Casimir bounds for Ni₆Cr₄Cu₂ as a 12-site fragment of the face-centred cubic lattice

Sites 1, 12 are Cu²⁺ (s = 1/2); sites 2, 3, 4, 9, 10, 11 are Ni²⁺ (s = 1); sites 5, 6, 7, 8 are Cr³⁺ (s = 3/2). H = Σ J Sᵢ·Sⱼ over 20 bonds (model values, cm⁻¹):
J = 60 on 1–2, 1–3, 1–4, 9–12, 10–12, 11–12
J = 16 on 2–7, 2–8, 3–7, 4–8, 5–9, 5–11, 6–10, 6–11
J = 10 on 2–3, 2–4, 3–9, 4–10, 9–11, 10–11
Bound E₀, the lowest of its 746,496 energies, by splitting H into solvable pieces.

Bounds, including those in the coupled state's steps, are rounded outwards (lower ones down, upper ones up). Gaps, the slack and its shares come from the printed numbers.

If H is a sum of pieces, E₀ is at least the sum of their lowest eigenvalues. S(A) sums the spins on the sites A, so S(A)² = Σ s(s+1) + 2Σ Sᵢ·Sⱼ. Two such spins of sizes a and b, coupled to c (written a ⊗ b → c), have S(A)·S(B) = [c(c+1) − a(a+1) − b(b+1)]/2. Images are under the 4 symmetries generated by (3 4)(5 6)(7 8)(9 10) and (1 12)(2 11)(3 9)(4 10)(5 7)(6 8).

Minimizing each bond, E₀ ≥ −6×60×(1/2)×(1 + 1) − 6×10×1×(1 + 1) − 8×16×1×(3/2 + 1) = −800. That would need S₂·S(1,3,4,7,8) = −1 − 2×2 − 2×2.5 = −10, below its minimum −6.5.

A star is a site with some of its neighbours. A linear program shares the couplings among stars:
  4 S₂·S(1,3,4,7,8) ≥ −4×1×(11/2 + 1) = −26; likewise S₁₁·S(5,6,9,10,12)
  6 S₂·S(1,3,7,8) ≥ −6×1×(9/2 + 1) = −33; likewise S₂·S(1,4,7,8), S₁₁·S(5,6,9,12) and S₁₁·S(5,6,10,12)
  44 S₁·S(2,3,4) ≥ −44×(1/2)×(3 + 1) = −88; likewise S₁₂·S(9,10,11)
  5 S₃·S(1,7,9) ≥ −5×1×(3 + 1) = −20; likewise S₄·S(1,8,10), S₉·S(3,5,12) and S₁₀·S(4,6,12)
  11 S₃·S(1,7) ≥ −11×1×(2 + 1) = −33; likewise S₄·S(1,8), S₉·S(5,12) and S₁₀·S(6,12)
Pairs in several pieces get their full J: 44 + 2×6 + 4 = 60 on 1–2; 44 + 11 + 5 = 60 on 1–3; 6 + 4 = 10 on 2–3; 2×6 + 4 = 16 on 2–7; 11 + 5 = 16 on 3–7; 2×5 = 10 on 3–9 (and pairs equivalent by symmetry). So E₀ ≥ −2×26 − 4×33 − 2×88 − 4×20 − 4×33 = −572. No weights do better: ⟨Sᵢ·Sⱼ⟩ = −0.5 on 1–2, 11–12; −0.75 on 1–3, 1–4, 9–12, 10–12; −1 on 2–3, 2–4, 3–9, 4–10, 9–11, 10–11; −2 on 2–7, 2–8, 5–11, 6–11; −2.25 on 3–7, 4–8, 5–9, 6–10 obeys all such inequalities at this energy. But it makes S(2,3,7)² = 7.75 + 2×(−1 − 2 − 2.25) = −2.75, below its minimum 0.75.

Adding triangles:
  54 S₁·S(2,3,4) ≥ −54×(1/2)×(3 + 1) = −108; likewise S₁₂·S(9,10,11)
  6 S₂·S(1,7,8) ≥ −6×1×(7/2 + 1) = −27; likewise S₁₁·S(5,6,12)
  5 S₃·S(1,7,9) ≥ −5×1×(3 + 1) = −20; likewise S₄·S(1,8,10), S₉·S(3,5,12) and S₁₀·S(4,6,12)
  5 S(2,3,7)² ≥ 5×(1/2)×(3/2) = 3.75; likewise S(2,4,8)², S(5,9,11)² and S(6,10,11)²
  S₃·S(1,7) ≥ −1×(2 + 1) = −3; likewise S₄·S(1,8), S₉·S(5,12) and S₁₀·S(6,12)
Pairs in several pieces get their full J: 54 + 6 = 60 on 1–2; 54 + 5 + 1 = 60 on 1–3; 10 + 6 = 16 on 2–7; 10 + 5 + 1 = 16 on 3–7; 2×5 = 10 on 3–9 (and pairs equivalent by symmetry). Subtract the squares' s(s+1) terms, 40×2 + 20×3.75 = 155. So E₀ ≥ −2×108 − 2×27 − 4×20 + 4×3.75 − 4×3 − 155 = −502. Bicliques such as S(1,2)·S(3,4) gain nothing.

S(A)², S(B)² and S(A)·S(B) commute, so mixed pieces are solvable too, bonded or not:
  2.8 S₂·S(1,3,7,8) + 0.4 S(1,3,7,8)² is least at 1 ⊗ 7/2 → 5/2: 2.8×(−4.5) + 0.4×15.75 = −6.3 [4 images]
  44.6 S₁·S(2,3,4) + 3.7 S(2,3,4)² is least at 1/2 ⊗ 3 → 5/2: 44.6×(−2) + 3.7×12 = −44.8 [2 images]
  9.8 S₂·S(1,7,8) − 0.8 S(1,7,8)² is least at 1 ⊗ 7/2 → 5/2: 9.8×(−4.5) − 0.8×15.75 = −56.7 [2 images]
  5 S₃·S(1,7,9) ≥ −5×1×(3 + 1) = −20; likewise S₄·S(1,8,10), S₉·S(3,5,12) and S₁₀·S(4,6,12)
  −0.8 S₃·S(2,4,8) + 0.3 S(2,4,8)² is least at 1 ⊗ 1/2 → 3/2: −0.8×0.5 + 0.3×0.75 = −0.175 [4 images]
  9.6 S₃·S(1,7) ≥ −9.6×1×(2 + 1) = −28.8; likewise S₄·S(1,8), S₉·S(5,12) and S₁₀·S(6,12)
  −5.8 S₃·S₄ ≥ −5.8×1×1 = −5.8; likewise S₉·S₁₀
Pairs in several pieces get their full J: 44.6 + 9.8 + 2×2.8 = 60 on 1–2; 44.6 + 9.6 + 5 + 0.8 = 60 on 1–3; 2×0.8 − 1.6 = 0 on 1–7, 5–6; 7.4 + 2.8 + 0.6 − 0.8 = 10 on 2–3; 9.8 + 2×2.8 + 0.6 = 16 on 2–7; 7.4 − 2×0.8 − 5.8 = 0 on 3–4; 9.6 + 5 + 0.8 + 0.6 = 16 on 3–7; 0.8 − 0.8 = 0 on 3–8; 2×5 = 10 on 3–9 (and pairs equivalent by symmetry). Subtract the squares' s(s+1) terms, 26.2×2 + 1.2×3.75 = 56.9. So E₀ ≥ −4×6.3 − 2×44.8 − 2×56.7 − 4×20 − 4×0.175 − 4×28.8 − 2×5.8 − 56.9 = −492.6.

Any state's mean energy bounds E₀ from above. A collinear state with 2…6, 12 down frustrates 2–3, 2–4, 9–11, 10–11 and gives −6×30 − 8×24 − 2×10 + 4×10 = −352. In a coupled state Sᵢ acts as gᵢS(A) (projection theorem), with g = 1 at first. Joining A to B adds the energy K times the product S(A)·S(B), where K = Σ J gᵢgⱼ over the bonds between them:
  Align S(2,3,4) to 3: g = 1/3, inner bonds 2×10×1 = 20.
  Align S(5,6) to 3: g = 1/2.
  Align S(7,8) to 3: g = 1/2.
  Align S(9,10,11) to 3: g = 1/3, inner bonds 2×10×1 = 20.
  S(9,10,11) with S₁₂, 3 ⊗ 1/2 → 5/2: product (8.75 − 12 − 0.75)/2 = −2, K = 3×60×(1/3) = 60, energy −120; g scales by (12 − 2)/8.75 = 8/7 and −1/7.
  S(5,6) with S(9,10,11,12), 3 ⊗ 5/2 → 1/2: product (0.75 − 12 − 8.75)/2 = −10, K = 4×16×(8/21)×(1/2) = 256/21, energy −2560/21; g scales by (12 − 10)/0.75 = 8/3 and −5/3.
  S(5,6,9,10,11,12) with S(7,8), 1/2 ⊗ 3 → 5/2: product (8.75 − 0.75 − 12)/2 = −2, K = 0, energy 0; g scales by (0.75 − 2)/8.75 = −1/7 and 8/7.
  S₁ with S(5…12), 1/2 ⊗ 5/2 → 3: product (12 − 0.75 − 8.75)/2 = 1.25, K = 0, energy 0; g scales by (0.75 + 1.25)/12 = 1/6 and 5/6.
  S(1,5…12) with S(2,3,4), 3 ⊗ 3 → 0: product (0 − 12 − 12)/2 = −12, K = 3×60×(1/6)×(1/3) + 4×16×(1/3)×(10/21) + 2×10×(100/1323)×(1/3) > 20.6626, energy < −247.95.
So E₀ ≤ 2×20 − 120 − 2560/21 − 247.95 < −449.85, with S = 0.

method | certified E₀ | relative gap to −469.30
20 bonds | ≥ −800.00 | 70%
+ 108 stars | ≥ −572.00 | 22%
+ 8 triangles | ≥ −502.00 | 7.0%
+ 6 bicliques | ≥ −502.00 | 7.0%
22 pieces as above | ≥ −492.60 | 5.0%
best mixed pieces found on pairs, ≤ 6 connected sites, stars or bicliques (0.3 s) | ≥ −492.55 | 5.0%
SDP, ⟨O†O⟩ ≥ 0 for O linear in the spins (22 moments, <0.1 s) | ≥ −751.46 | 60%
SDP, O quadratic (583 moments, 0.6 s) | ≥ −471.97 | 0.57%
collinear | ≤ −352.00 | 25%
coupled | ≤ −449.85 | 4.1%
matrix-product state (80 multiplets kept, S = 0, 0.6 s) | ≤ −469.30 | 0

Uncertified ⟨Sᵢ·Sⱼ⟩, averaged over images, in the matrix-product state (coupled state in brackets): −0.65 (−0.67) on 1–2, −0.65 (−0.67) on 1–3, 0.94 (1.00) on 2–3, −1.88 (−1.90) on 2–7, −2.14 (−1.90) on 3–7, −0.82 (−0.30) on 3–9. The last split's slack, −469.3 + 492.6 = 23.3, divides among its pieces by how far their means in that state (from unrounded correlations) exceed their minima:
piece | mean | minimum | share with images
9.6 S₃·S(1,7) | −26.76 | −28.8 | 35%
5 S₃·S(1,7,9) | −18.05 | −20 | 33%
9.8 S₂·S(1,7,8) − 0.8 S(1,7,8)² | −55.24 | −56.7 | 13%
−5.8 S₃·S₄ | −4.88 | −5.8 | 8%
−0.8 S₃·S(2,4,8) + 0.3 S(2,4,8)² | 0.16 | −0.175 | 6%
44.6 S₁·S(2,3,4) + 3.7 S(2,3,4)² | −44.42 | −44.8 | 3%
2.8 S₂·S(1,3,7,8) + 0.4 S(1,3,7,8)² | −6.18 | −6.3 | 2%